Entropy of a four-state model with anisotropic exclusions on the square lattice

Each site of the infinite square lattice is in one of the states a, b, c, d. Neighbours along x may not form the pairs ad, bc, bd or cc, and neighbours along y may not form the pairs aa, ab, bb, cc or dd, in either order. All allowed configurations have weight 1. Bound κ = lim Z^(1/N), where Z sums these weights on a rectangle of N sites with free boundaries. The entropy per site is ln κ.

Bounds are rounded outwards (lower ones down, upper ones up). Gaps and percentages come from the printed numbers.

Let λₙ and μₙ be the growth factors of Z per row on an open strip and on a cylinder, with rows of n sites along y. Building Z column by column instead uses a matrix S that is symmetric, because the weights are mirror symmetric. Rayleigh's principle for S, with half of a strip as trial vector, gives κ^(n−m) ≥ λₙ/λₘ for odd m < n, and tr Sⁿ gives κⁿ ≤ μₙ for even n (Calkin–Wilf).

Each growth factor is the top eigenvalue of a transfer matrix T. Rows equivalent under spatial symmetry form one class. Entry (i, j) sums the weights of all rows of class j that can follow one of class i. Rows that are forbidden, or that nothing can follow, are left out.

Strip of 1, on a, b, c, d: T = [1 1 1 0; 1 1 0 0; 1 0 0 1; 0 0 1 1] has the characteristic factor x⁴ − 3x³ + 4x − 1, so λ₁ ≈ 2.3557.
Strip of 2, on ac, ad, bc, bd, cd: T = [1 1 0 1 1; 1 1 1 1 1; 0 1 0 1 0; 1 1 1 1 0; 1 1 0 0 1] has the characteristic factor x⁴ − 5x³ + 4x² + 2x − 1, so λ₂ ≈ 3.8405. Closing it changes nothing, so μ₂ = λ₂.
Strip of 3, on aca, acb, acd, ada, adb, adc, bcb, bcd, bdb, bdc, cac, cad, cbc, cbd, cdc, dad, dbd, dcd: T = [0 0 0 1 2 2 0 0 1 2 1 0 0 0 1 0 0 0; 0 0 0 1 2 1 0 0 1 1 0 0 0 0 0 0 0 0; 0 0 0 0 0 1 0 0 0 1 1 1 0 0 1 0 0 0; 1 2 0 1 2 2 1 0 1 2 0 0 0 0 1 0 0 0; 1 2 0 1 2 1 1 0 1 1 0 0 0 0 0 0 0 0; 1 1 1 1 1 1 0 1 0 0 0 0 0 0 0 0 0 0; 0 0 0 1 2 0 0 0 1 0 0 0 0 0 0 0 0 0; 0 0 0 0 0 1 0 0 0 1 0 0 0 0 0 0 0 0; 1 2 0 1 2 0 1 0 1 0 0 0 0 0 0 0 0 0; 1 1 1 1 1 0 0 1 0 0 0 0 0 0 0 0 0 0; 1 0 2 0 0 0 0 0 0 0 0 0 0 0 0 1 1 1; 0 0 1 0 0 0 0 0 0 0 0 1 0 1 0 1 1 1; 0 0 0 0 0 0 0 0 0 0 0 0 0 0 0 1 1 0; 0 0 0 0 0 0 0 0 0 0 0 1 0 1 0 1 1 0; 1 0 2 1 0 0 0 0 0 0 0 0 0 0 0 0 0 1; 0 0 0 0 0 0 0 0 0 0 1 2 1 2 0 1 1 1; 0 0 0 0 0 0 0 0 0 0 1 2 1 2 0 1 1 0; 0 0 0 0 0 0 0 0 0 0 1 2 0 0 1 1 0 0] maps (127, 96, 32, 173, 146, 87, 75, 21, 125, 76, 29, 11, 3, 5, 48, 13, 11, 14) to (993, 753, 251, 1358, 1147, 682, 590, 163, 984, 595, 229, 86, 24, 40, 378, 102, 88, 112), so 163/21 ≤ λ₃ ≤ 112/14. Numerically, λ₃ ≈ 7.8483.
Cylinder of 3, on acd, bcd: T = [2 1; 1 1], so μ₃ = (3 + √5)/2 ≈ 2.6180.
Cylinder of 4, on acac, acad, acbc, acbd, acdc, adad, adbd, adcd, bcbc, bcbd, bcdc, bdbd, bdcd, cdcd: T = [1 0 0 0 2 1 2 2 0 0 0 1 2 1; 0 1 0 2 1 1 2 2 0 1 0 1 2 1; 0 0 0 0 0 1 2 1 0 0 0 1 1 0; 0 1 0 2 0 1 2 1 0 1 0 1 1 0; 1 1 0 0 2 0 0 1 0 0 0 0 1 1; 1 2 2 4 0 1 2 2 1 2 0 1 2 1; 1 2 2 4 0 1 2 1 1 2 0 1 1 0; 1 2 1 2 1 1 1 1 0 0 1 0 0 0; 0 0 0 0 0 1 2 0 0 0 0 1 0 0; 0 1 0 2 0 1 2 0 0 1 0 1 0 0; 0 0 0 0 0 0 0 1 0 0 0 0 1 0; 1 2 2 4 0 1 2 0 1 2 0 1 0 0; 1 2 1 2 1 1 1 0 0 0 1 0 0 0; 1 2 0 0 2 1 0 0 0 0 0 0 0 1] maps (29, 35, 19, 29, 13, 51, 46, 26, 15, 25, 4, 41, 24, 16) to (355, 431, 234, 352, 156, 618, 552, 316, 184, 302, 50, 502, 290, 192), so 156/13 ≤ μ₄ ≤ 50/4. Numerically, μ₄ ≈ 12.140.

Each eigenvalue lies between a Rayleigh quotient and the largest ratio (Tv)ᵢ/vᵢ of a positive vector (Collatz–Wielandt), and what follows uses those enclosures unrounded, or the exact values. The table takes the best m, and gives the least gap so far in ln κ over the entropy, Δ ≈ 0.621 per site. The time at n = 5 includes finding μ₅.
n | m | κ ≥ | κ ≤ | gap/Δ | time
2 | 1 | 1.6303 | 1.9598 | 30% | <0.01 s
3 | 1 | 1.8252 | – | 11% | <0.01 s
4 | 1 | 1.7510 | 1.8667 | 3.6% | <0.01 s
5 | 3 | 1.8594 | – | 0.63% | 0.01 s
6 | 1 | 1.7904 | 1.8614 | 0.17% | 0.05 s
7 | 5 | 1.86078 | – | 0.054% | 0.07 s
8 | 1 | 1.809791 | 1.860894 | 0.0099% | 2 s
9 | 7 | 1.860836 | – | 0.0050% | 2 s

Parity matters here: λ₃/λ₂ = 2.044 exceeds κ and μ₃^(1/3) = 1.378 is below κ. In ln κ, the row n = 4 lies 9.8% of Δ below the best lower bound and 0.50% above the best upper one, whereas the naive λ₄^(1/4) = 1.886 lies 2.2% above the upper. Strips and cylinders with rows along x give 1.850 ≤ κ ≤ 1.864 up to n = 6.

Altogether 1.860836 ≤ κ ≤ 1.860894, so 0.621025 ≤ ln κ ≤ 0.621058. Averaging each interaction independently, like Pauling, gives κ ≈ 4 × 5/8 × 9/16 = 1.4063, whose logarithm lies 45% of Δ below the lower bound.